Exactly solvable pieces for the SU(4) Heisenberg model on the line graph of the tungsten carbide net, J = (1, 1/3, 1/4)

SU(4) spins, each with four colours, sit on the infinite line graph of the tungsten carbide net (a site on each of its bonds, with two sites joined if those bonds meet). Its 3D cell has six sites (A1 to A6), and A2(0,0,1) is A2 shifted by (0,0,1) cells. Each cell's 30 bonds form three symmetry classes:
class 1, J₁ = 1: A1–A2, A1–A2(0,0,1), A3–A5, A3–A5(0,0,−1), A4–A6, A4–A6(0,0,−1) (making chains)
class 2, J₂ = 1/3: A1–A3, A1–A3(1,0,1), A1–A4, A1–A4(1,1,1), A2–A5, A2–A5(1,0,−1), A2–A6, A2–A6(1,1,−1), A3–A6, A3–A6(0,1,−1), A4–A5, A4–A5(0,−1,−1) (making a connected net)
class 3, J₃ = 1/4: A1–A5, A1–A5(1,0,0), A1–A6, A1–A6(1,1,0), A2–A3, A2–A3(1,0,0), A2–A4, A2–A4(1,1,0), A3–A4, A3–A4(0,1,0), A5–A6, A5–A6(0,1,0) (making sheets)
H = Σ J Pᵢⱼ counts each bond once, and Pᵢⱼ swaps two sites' colours. Bound the ground-state energy per site, e.

Decimal bounds are rounded outwards (lower ones down, upper ones up). Gaps and percentages come from the printed numbers.

Let pₖ be the mean of ⟨P⟩ over class k. The classes have 1, 2 and 2 bonds per site, so e = p₁ + (2/3)p₂ + (1/2)p₃. An operator inequality on a small piece, averaged over its symmetry copies, constrains p₁, p₂ and p₃ in any state. Minimizing e under such constraints gives a lower bound. A piece's sites are numbered as listed. The sum C of all swaps within a set equals Σ (column − row) over the boxes of its Young diagram, which has at most four rows, and subsets' diagrams combine by the Littlewood–Richardson rule. Diagrams are given by row lengths, in the order of the C terms.

Single bonds allow −1 ≤ p₁, p₂, p₃ ≤ 1, so e ≥ −13/6, with the optimum p = (−1, −1, −1).

Stars.
(a) On the six-arm star {A1, A2, A3, A4, A2(0,0,1), A3(1,0,1), A4(1,1,1)}, P₁₂+P₁₃+P₁₄+P₁₅+P₁₆+P₁₇ = C(1…7) − C(2…7) has minimum −3, at [2³,1] [2³] (C = −6, −3), [3,2,1,1] [3,2,1] (C = −3, 0) and [4,1³] [4,1,1] (C = 0, 3), and next −2. Its bonds 1–2, 1–5 (class 1) and 1–3, 1–4, 1–6, 1–7 (class 2) give 2p₁ + 4p₂ ≥ −3, which the last optimum's −6 violates.
(b) On the ten-arm star {A1, A2, A3, A4, A5, A6, A2(0,0,1), A5(1,0,0), A3(1,0,1), A6(1,1,0), A4(1,1,1)}, P₁₂+P₁₃+P₁₄+P₁₅+P₁₆+P₁₇+P₁₈+P₁₉+P₁,₁₀+P₁,₁₁ = C(1…11) − C(2…11) has minimum −3, at [4,3,3,1] [4,3,3] (C = 0, 3), [4,4,2,1] [4,4,2] (C = 2, 5), [5,3,2,1] [5,3,2] (C = 4, 7) and others, and next −2. Its bonds 1–2, 1–7 (class 1), 1–3, 1–4, 1–9, 1–11 (class 2) and 1–5, 1–6, 1–8, 1–10 (class 3) give 2p₁ + 4p₂ + 4p₃ ≥ −3, which the last optimum's −10 violates.
By p₁ ≥ −1, (a) and (b), e = (2/3)p₁ + (1/24)(2p₁ + 4p₂) + (1/8)(2p₁ + 4p₂ + 4p₃) ≥ −2/3 − 1/8 − 3/8 = −7/6, now at p = (−1, −1/4, 0).

Simplices.
(c) On the 6-site simplex {A1, A2, A3, A4, A5, A6}, the sum of the 15 swaps = C(1…6) has minimum −5, at [2,2,1,1], and next −3, for example at [2³]. Its three class-1, six class-2 and six class-3 bonds give 3p₁ + 6p₂ + 6p₃ ≥ −5, which the last optimum's −9/2 satisfies.
They gain nothing, as p = (−1, −1/4, 0) still satisfies all 6 inequalities kept for these pieces. The others aren't listed here.

Complete multipartite pieces.
(d) On the complete bipartite graph of 2 + 4 sites {A1, A3, A2, A4, A5, A6}, P₁₃+P₁₄+P₁₅+P₁₆+P₂₃+P₂₄+P₂₅+P₂₆ = C(1…6) − C(3…6) − C(1,2) has minimum −4, at [2,2,1,1] [2,2] [1,1] (C = −5, 0, −1), [3,1³] [3,1] [1,1] (C = −3, 2, −1), [2,2,1,1] [2,1,1] [2] (C = −5, −2, 1) and others, and next −3. Its bonds 1–3, 2–5 (class 1), 1–4, 2–6 (class 2) and 1–5, 1–6, 2–3, 2–4 (class 3) give 2p₁ + 2p₂ + 4p₃ ≥ −4, which the last optimum's −5/2 satisfies.
They gain nothing, as p = (−1, −1/4, 0) still satisfies all 14 inequalities kept for these pieces. The others aren't listed here.

Pieces with weighted inner bonds gain nothing, as p = (−1, −1/4, 0) still satisfies all 269 inequalities kept for these pieces, which aren't listed here.

Trial states give upper bounds.
A group of n sites, antisymmetrized in n colours, has P = −1 inside. Between groups of n and m sites with s colours in common, ⟨P⟩ = s/(nm).
Colour {A1, A1(0,0,1), A2(0,0,1)} with 1,2,3, {A2, A1(0,0,−1), A2(0,0,−1)} with 1,2,4, {A3, A5, A5(0,0,−1)} with 2,3,4, {A4, A6, A6(0,0,−1)} with 1,3,4, {A3(0,0,1), A5(0,0,1), A3(0,0,2)} with 1,3,4 and {A4(0,0,1), A6(0,0,1), A4(0,0,2)} with 2,3,4, and repeat by (1,0,0), (0,1,0) and (0,0,3). Then p₁ = (12 × (−1) + 6 × 2/9)/18 = −16/27, p₂ = (32 × 2/9 + 4 × 1/3)/36 = 19/81 and p₃ = 2/9, so e ≤ −79/243 < −0.3251.
Colour {A1, A2(0,0,1), A6(1,1,0), A4(1,1,1)} with 1,2,3,4, {A3, A4, A5, A6} with 1,2,3,4 and {A1(0,1,0), A2(0,1,0), A3(0,1,0), A5(0,1,0)} with 1,2,3,4, and repeat by (1,2,0), (1,0,0) and (0,0,1). Then p₁ = (6 × (−1) + 6 × 1/4)/12 = −3/8, p₂ = (6 × (−1) + 18 × 1/4)/24 = −1/16 and p₃ = (6 × (−1) + 18 × 1/4)/24 = −1/16, so e ≤ −43/96 < −0.4479.
Random colours have e = 13/24, and the second state gains 95/96 on that.

Each row keeps the pieces above it, except in the last column. Gaps run from the exact fractions above to the −43/96 of the second state, relative to that gain.
pieces added | inequalities kept for these pieces (the strongest for each left side) | e ≥ | gap | e ≥ from these and single bonds
single bonds | 6 | −2.1667 | 174% | −2.1667
stars | 21 | −1.1667 | 73% | −1.1667
simplices | 6 | −1.1667 | 73% | −1.3334
complete multipartite pieces | 14 | −1.1667 | 73% | −1.3889
pieces with weighted inner bonds | 269 | −1.1667 | 73% | −1.2850
The last column also rests on:
  2p₁ + 4p₂ + 2p₃ ≥ −4, from equal weights on the complete bipartite graph of 2 + 4 sites {A1, A5, A2, A3, A4, A6}
  9p₁ + 18p₂ + 6p₃ ≥ −15, from weights 3 (1–4, 1–5, 1–6, 2–4, 2–5, 2–6, 3–4, 3–5, 3–6) and 2 (4–5, 4–6, 5–6) on the 6-site piece {A1, A5, A6, A2, A3, A4}
  9p₁ + 14p₂ + 15p₃ ≥ −16, from weights 3 (1–2, 1–3, 1–4, 1–5, 1–6, 2–3, 2–4, 2–5, 2–6, 3–4, 3–5, 3–6) and 1 (4–5, 4–6) on the 6-site piece {A2, A5, A6, A1, A3, A4}
  for simplices, e = (3/4)p₁ + (1/6)p₂ + (1/12)(3p₁ + 6p₂ + 6p₃) ≥ −3/4 − 1/6 − 5/12 = −4/3
  for complete multipartite pieces, e = (11/18)p₁ + (1/18)(2p₁ + 2p₂ + 4p₃) + (5/36)(2p₁ + 4p₂ + 2p₃) ≥ −11/18 − 2/9 − 5/9 = −25/18
  for pieces with weighted inner bonds, e = (19/31)p₁ + (1/62)(9p₁ + 18p₂ + 6p₃) + (5/186)(9p₁ + 14p₂ + 15p₃) ≥ −19/31 − 15/62 − 40/93 = −239/186
Of the inequalities kept in all rows together, 303 aren't printed above, as no bound in the table needs them.

So −1.1667 ≤ e ≤ −0.4479. The second state leaves slack 5/8 in p₁ ≥ −1, 2 in (a) and 7/4 in (b). Multiplied by 2/3, 1/24 and 1/8, that is 58%, 12% and 30% of the gap of 23/32. With e ≤ −43/96, single bonds and the lettered inequalities force p₁ ≤ 0.079; p₂ ≥ −0.790.

Varying J₃ alone also uses:
  4p₃ ≥ −3, from equal weights on the four-arm star {A1, A5, A6, A5(1,0,0), A6(1,1,0)}
  2p₁ + 4p₃ ≥ −3, from equal weights on the six-arm star {A1, A2, A5, A6, A2(0,0,1), A5(1,0,0), A6(1,1,0)}
The bound is then a broken line:
J₃ | optimal p | e ≥
0 to 1/3 | (−1, −1/4, 0) | −7/6
1/3 to 1 | (−1, 0, −1/4) | −1 − (1/2)J₃
1 to 2 | (0, 0, −3/4) | −(3/2)J₃